Ising model on the square-kagome lattice, with J₁, J₂, J₃, J₆ and h

The infinite square-kagome lattice has sites (−1,−1), (1,−1), (−1,1), (1,1) of type A and (3,0), (0,3) of type B, repeated with periods (6,0) and (0,6), with metric R² = x² + y². Each site has a spin σ = ±1, and H = Σ J σᵢσⱼ − Σ h σᵢ, counting each pair once, with couplings labelled by symmetry class.

class | R² | example | pairs per site
1 | 4 | (−1,1) to (1,1), A–A | 2/3
2 | 5 | (1,1) to (3,0), A–B | 4/3
3 | 8 | (−1,−1) to (1,1), A–A | 1/3
6 | 18 | (3,0) to (0,3), B–B | 2/3

Bound the ground-state energy per site, E₀, for (J₁, J₂, J₃, J₆, h) = (4, −3, 1, 1, 3), (4, −1, 4, 1, 1), (3, 3, 2, 1, 2), (4, 3, 2, 1, 9), (−6, −2, 2, −2, 1) and (3, 1, 1, 1, 7).

With spatial averages M = ⟨σ⟩ and C = ⟨σᵢσⱼ⟩, the energy per site is E = (2/3)J₁C₁ + (4/3)J₂C₂ + (1/3)J₃C₃ + (2/3)J₆C₆ − (2/3)hM_A − (1/3)hM_B. An inequality that holds in every state of a small cluster can be averaged over all the cluster's symmetry images. That makes it a linear constraint on these moments in any configuration, periodic or not. Below, a, b, c, … are the values on a cluster's sites, in order, and brackets give the classes of their pairs. Each step adds a constraint that the last optimum violates, and minimizes E again. The steps were picked from a wider search, with the final certificate known.

For (4, −3, 1, 1, 3), E = −2M_A − M_B + (8/3)C₁ − 4C₂ + (1/3)C₃ + (2/3)C₆. Term by term, E ≥ −32/3 at the moments (M_A, M_B, C₁, C₂, C₃, C₆) = (1, 1, −1, 1, −1, −1).
On the pair a (−1,1), b (1,1) [types AA; in class 1], L₁ = ⟨(1−a)(1−b)⟩ = 1 − 2M_A + C₁ ≥ 0. It was −2 at the last optimum; now linear programming gives E ≥ −26/3 at (0, 1, −1, 1, −1, −1).
On (3,0), (0,3) [types BB; in class 6], L₂ = ⟨(1−a)(1−b)⟩ = 1 − 2M_B + C₆ ≥ 0. It was −2; now E ≥ −23/3 at (0, 0, −1, 1, −1, −1).
On the triangle a (1,−1), b (3,0), c (1,1) [types ABA; ac in class 1; ab, bc in 2], ⟨(a−b+c)²⟩ = 3 + 2C₁ − 4C₂ ≥ 1, as the sum is odd, so L₃ = 1 + C₁ − 2C₂ ≥ 0. It was −2; now E ≥ −13/3 at (1, 0, 1, 1, −1, −1).
On (−1,−1), (1,1) [types AA; in class 3], L₄ = ⟨(1−a)(1−b)⟩ = 1 − 2M_A + C₃ ≥ 0. It was −2; now E ≥ −11/3 at (1, 0, 1, 1, 1, −1).
On (3,0), (1,1), (0,3) [types BAB; ab, bc in 2; ac in 6], (a−b+c)² ≥ 1 gives L₅ = 1 − 2C₂ + C₆ ≥ 0. It was −2, but (0, 0, −1, 0, −1, −1) still reaches −11/3.
On (1,−1), (−1,1), (1,1) [types AAA; ac, bc in 1; ab in 3], (a+b+c)² ≥ 1 gives L₆ = 1 + 2C₁ + C₃ ≥ 0. It was −2; now E ≥ −32/9 at (1/3, 1/3, −1/3, 1/3, −1/3, −1/3).
On the square a (−1,−1), b (1,−1), c (−1,1), d (1,1) [types AAAA; ab, ac, bd, cd in 1; ad, bc in 3], ⟨(a+b+c+d−1)²⟩ = 5 − 8M_A + 8C₁ + 4C₃ ≥ 1, so L₇ = 1 − 2M_A + 2C₁ + C₃ ≥ 0. It was −2/3; now E ≥ −7/2 at (1/2, 1/2, 0, 1/2, 0, 0).
The certificate is E + 7/2 = (2/3)L₁ + (1/2)L₂ + (11/6)L₃ + (1/4)L₄ + (1/6)L₅ + (1/12)L₇, in which no term is negative. From above, a search of periodic cells suggests σ = −1 only at (−1,−11), (0,−9), (1,−7), (1,1), (0,3), (1,5), (−1,13), (0,15), (−1,17), with periods (6,0), (0,36) (36-site cell). Per cell 12 of 24, 12 of 48, 6 of 12 and 12 of 24 pairs are antiparallel, which matches the optimum, so E₀ = −7/2.
Relative to the ordering energy (a uniformly random configuration’s energy minus this one’s), 7/2, the gap went 205%, 148%, 119%, 24%, 4.8%, 4.8%, 1.6%, 0, and dropping one constraint reopens it to 19% (L₁), 14% (L₂), 90% (L₃), 14% (L₄), 4.8% (L₅) or 1.6% (L₇). For general couplings the multipliers are (h − J₃)/3 on L₁, h/6 on L₂, (h − 4J₂ − 4J₆)/6 on L₃, (2J₃ + 3h − 4J₁ − 4J₂ − 4J₆)/12 on L₄, (4J₆ − h)/6 on L₅ and (4J₁ + 4J₂ + 2J₃ + 4J₆ − 3h)/12 on L₇. Varying h alone, the proof holds for 2 ≤ h ≤ 10/3. Below 2 the structure is beaten by σ = −1 only where 2x − y ≡ 0, 1, 5 mod 6 (6-site cell), with moments (0, 0, −1, 0, 1, −1). Above 10/3 it is beaten by σ = +1 everywhere, with moments (1, 1, 1, 1, 1, 1).

For (4, −1, 4, 1, 1), E = −(2/3)M_A − (1/3)M_B + (8/3)C₁ − (4/3)C₂ + (4/3)C₃ + (2/3)C₆. With L₁ to L₇, E ≥ −13/6 at (0, 1/2, 0, 1/2, −1, 0).
The certificate is E + 13/6 = (1/6)L₂ + (1/6)L₃ + (1/2)L₅ + (11/12)L₆ + (1/3)L₇ + (1/12)(1 + C₃). Take σ = −1 only at (−1,1), (1,1), (0,3), (−1,5), (1,5), with periods (6,6), (6,−6) (12-site cell). Per cell 4 of 8, 4 of 16, 4 of 4 and 4 of 8 pairs are antiparallel, which matches the optimum, so E₀ = −13/6.
Relative to the ordering energy, 13/6, dropping one constraint reopens the gap to 7.7% (L₂), 7.7% (L₃), 23% (L₅), 85% (L₆) or 7.7% (L₇). The simpler choice of σ = −1 only where 2x − y ≡ 0, 1, 5 mod 6 (6-site cell) has moments (0, 0, −1, 0, 1, −1), so the certificate's nonzero term is 1 + C₃ = 2, and it lies (1/12)·2 = 1/6 above the lower bound.

For (3, 3, 2, 1, 2), E = −(4/3)M_A − (2/3)M_B + 2C₁ + 4C₂ + (2/3)C₃ + (2/3)C₆. With L₁ to L₇, E ≥ −6 at (0, 0, −1, −1, 1, −1).
On the sites of L₃, (a+b+c)² ≥ 1 gives L₈ = 1 + C₁ + 2C₂ ≥ 0. It was −2; now E ≥ −10/3 at (1, 0, 1, −1, 1, −1).
On the sites of L₅, (a+b+c)² ≥ 1 gives L₉ = 1 + 2C₂ + C₆ ≥ 0. It was −2; now E ≥ −3 at (1/2, 1/2, 0, −1/2, 0, 0).
The certificate is E + 3 = (1/3)L₂ + (1/2)L₄ + (1/6)L₇ + (5/3)L₈ + (1/3)L₉. Take σ = −1 only at (1,−1), (−3,0), (1,1), (5,1), (−1,5), with periods (6,6), (6,−6) (12-site cell). Per cell 4 of 8, 12 of 16, 4 of 4 and 4 of 8 pairs are antiparallel, and the moments are (0, 1/2, 0, −1/2, −1, 0), so E₀ = −3.
Relative to the ordering energy, 3, the gap went 100%, 11%, 0, and dropping one constraint reopens it to 11% (L₂), 33% (L₄), 3.7% (L₇), 78% (L₈) or 11% (L₉). The simpler choice of σ = −1 only where 2x − y ≡ 0, 1, 5 mod 6 (6-site cell) has moments (0, 0, −1, 0, 1, −1), so the certificate's nonzero term is L₄ = 2, and it lies (1/2)·2 = 1 above the lower bound.

For (4, 3, 2, 1, 9), E = −6M_A − 3M_B + (8/3)C₁ + 4C₂ + (2/3)C₃ + (2/3)C₆. With L₁ to L₉, E ≥ −9 at (1, 1, 1, −1, 1, 1).
On (3,0), (1,1) [types BA; in class 2], L₁₀ = ⟨(1−a)(1−b)⟩ = 1 − M_A − M_B + C₂ ≥ 0. It was −2; now E ≥ −47/9 at (1/3, 1/3, −1/3, −1/3, 1/3, −1/3).
On a (−1,−1), b (1,−1), c (3,0), d (−1,1), e (1,1), f (0,3) [types AABAAB; ab, ad, be, de in 1; bc, ce, df, ef in 2; ae, bd in 3; ac, af, bf, cd in a further class 5, with R² = 17; cf in 6], ⟨(b+2c+d+3e+2f−a−3)²⟩ = 29 − 24M_A − 24M_B + 8C₁ + 32C₂ − 4C₃ + 8C₆ ≥ 1, so L₁₁ = 7 − 6M_A − 6M_B + 2C₁ + 8C₂ − C₃ + 2C₆ ≥ 0. It was −4/3; now E ≥ −5 at (1/2, 0, 0, −1/2, 0, 0).
The certificate is E + 5 = (2/3)L₁ + (5/6)L₇ + (1/3)L₉ + 2L₁₀ + (1/6)L₁₁. Take σ = −1 only where x + y ≡ 2, 4, 9 mod 12 (12-site cell). Per cell 4 of 8, 12 of 16, 2 of 4 and 4 of 8 pairs are antiparallel, which matches the optimum, so E₀ = −5.
Relative to the ordering energy, 5, the gap went 80%, 4.4%, 0, and dropping one constraint reopens it to 10% (L₁), 8.9% (L₇), 6.7% (L₁₀) or 4.4% (L₁₁). Dropping just L₉ costs nothing. For general couplings the multipliers are (2J₂ − J₃ − 2J₆)/3 on L₁, (J₃ + 6J₆ + 2h − 2J₁ − 6J₂)/6 on L₄, (2J₁ + 2J₂ + J₃ − 2J₆ − h)/6 on L₇, (4J₂ − 2J₆ − h)/3 on L₉, (12J₂ − 12J₆ − 2h)/3 on L₁₀ and (4J₆ + h − 4J₂)/6 on L₁₁. Varying J₃ alone, the proof holds for 2 ≤ J₃ ≤ 4.

For (−6, −2, 2, −2, 1), E = −(2/3)M_A − (1/3)M_B − 4C₁ − (8/3)C₂ + (2/3)C₃ − (4/3)C₆. With L₁ to L₁₁, E ≥ −9 at (0, 1, 1, 1, −1, 1).
On the sites of L₁₀, L₁₂ = ⟨(1−a)(1+b)⟩ = 1 + M_A − M_B − C₂ ≥ 0. It was −1; now E ≥ −26/3 at (0, 0, 1, 1, −1, 1).
On the sites of L₆, (a+b−c)² ≥ 1 gives L₁₃ = 1 − 2C₁ + C₃ ≥ 0. It was −2; now E ≥ −25/3 at (1, 1, 1, 1, 1, 1).
The certificate is E + 25/3 = (1/3)L₄ + (1/3)L₁₃ + (1/3)(1 − M_B) + (10/3)(1 − C₁) + (8/3)(1 − C₂) + (4/3)(1 − C₆). Take σ = +1 everywhere. Per cell 0 of 4, 0 of 8, 0 of 2 and 0 of 4 pairs are antiparallel, which matches the optimum, so E₀ = −25/3.
Relative to the ordering energy, 25/3, the gap went 8.0%, 4.0%, 0, and dropping one constraint reopens it to 4.0% (L₁₃). Dropping just L₄ costs nothing. As C₃ = 1 + L₁₃ − 2(1 − C₁), and C₃ ≤ 1 always, any configuration within ε of E₀ has 1 − (3/5)ε ≤ C₃ ≤ 1.

For (3, 1, 1, 1, 7), E = −(14/3)M_A − (7/3)M_B + 2C₁ + (4/3)C₂ + (1/3)C₃ + (2/3)C₆. With L₁ to L₁₃, E ≥ −32/9 at (1/2, 1/3, 0, −1/6, 0, −1/3).
On a (1,−1), b (−3,0), c (3,0), d (−1,1), e (1,1), f (0,3) [types ABBAAB], add these lines, whose means follow the arrows:
  −a − 2(d + e) → −5M_A
  −b − 2(c + f) → −5M_B
  ae + de → 2C₁
  ac + bd + ce + df + ef → 5C₂
  bf + cf → 2C₆
  cd − ab → 0, in class 5
Over 2⁶ states the least sum is −5, so L₁₄ = 5 − 5M_A − 5M_B + 2C₁ + 5C₂ + 2C₆ ≥ 0. It was −2/3; now E ≥ −7/2 at (1/2, 1/2, 0, 0, 0, 0).
The certificate is E + 7/2 = (4/3)L₁ + (1/2)L₂ + (1/12)L₄ + (1/4)L₇ + (11/12)L₁₀ + (1/12)L₁₄. Take σ = −1 only at (0,−3), (1,1), (−1,5), with periods (6,6), (6,−6) (12-site cell). Per cell 4 of 8, 8 of 16, 2 of 4 and 4 of 8 pairs are antiparallel, which matches the optimum, so E₀ = −7/2.
Relative to the ordering energy, 7/2, the gap went 1.6%, 0, and dropping one constraint reopens it to 38% (L₁), 14% (L₂), 1.6% (L₄), 4.8% (L₇), 10% (L₁₀) or 1.6% (L₁₄). For general couplings the multipliers are (h − 2J₂ − J₃)/3 on L₁, (h − 4J₂)/6 on L₂, (2J₃ + 4J₆ + h − 4J₁)/12 on L₄, (4J₁ + 2J₃ − 4J₆ − h)/12 on L₇, (5h − 4J₂ − 20J₆)/12 on L₁₀ and (4J₂ + 4J₆ − h)/12 on L₁₄. Varying h alone, the proof holds for 6 ≤ h ≤ 8. Below 6 the structure is beaten by σ = −1 only where x − y ≡ 1, 2 mod 3 (6-site cell), with moments (0, 1, −1, 0, 1, 1). Above 8 it is beaten by σ = −1 only where x − y ≡ 1 mod 3 (6-site cell), with moments (1/2, 1, 0, 1/2, 0, 1).

The searches whose results were kept took 0.3 s.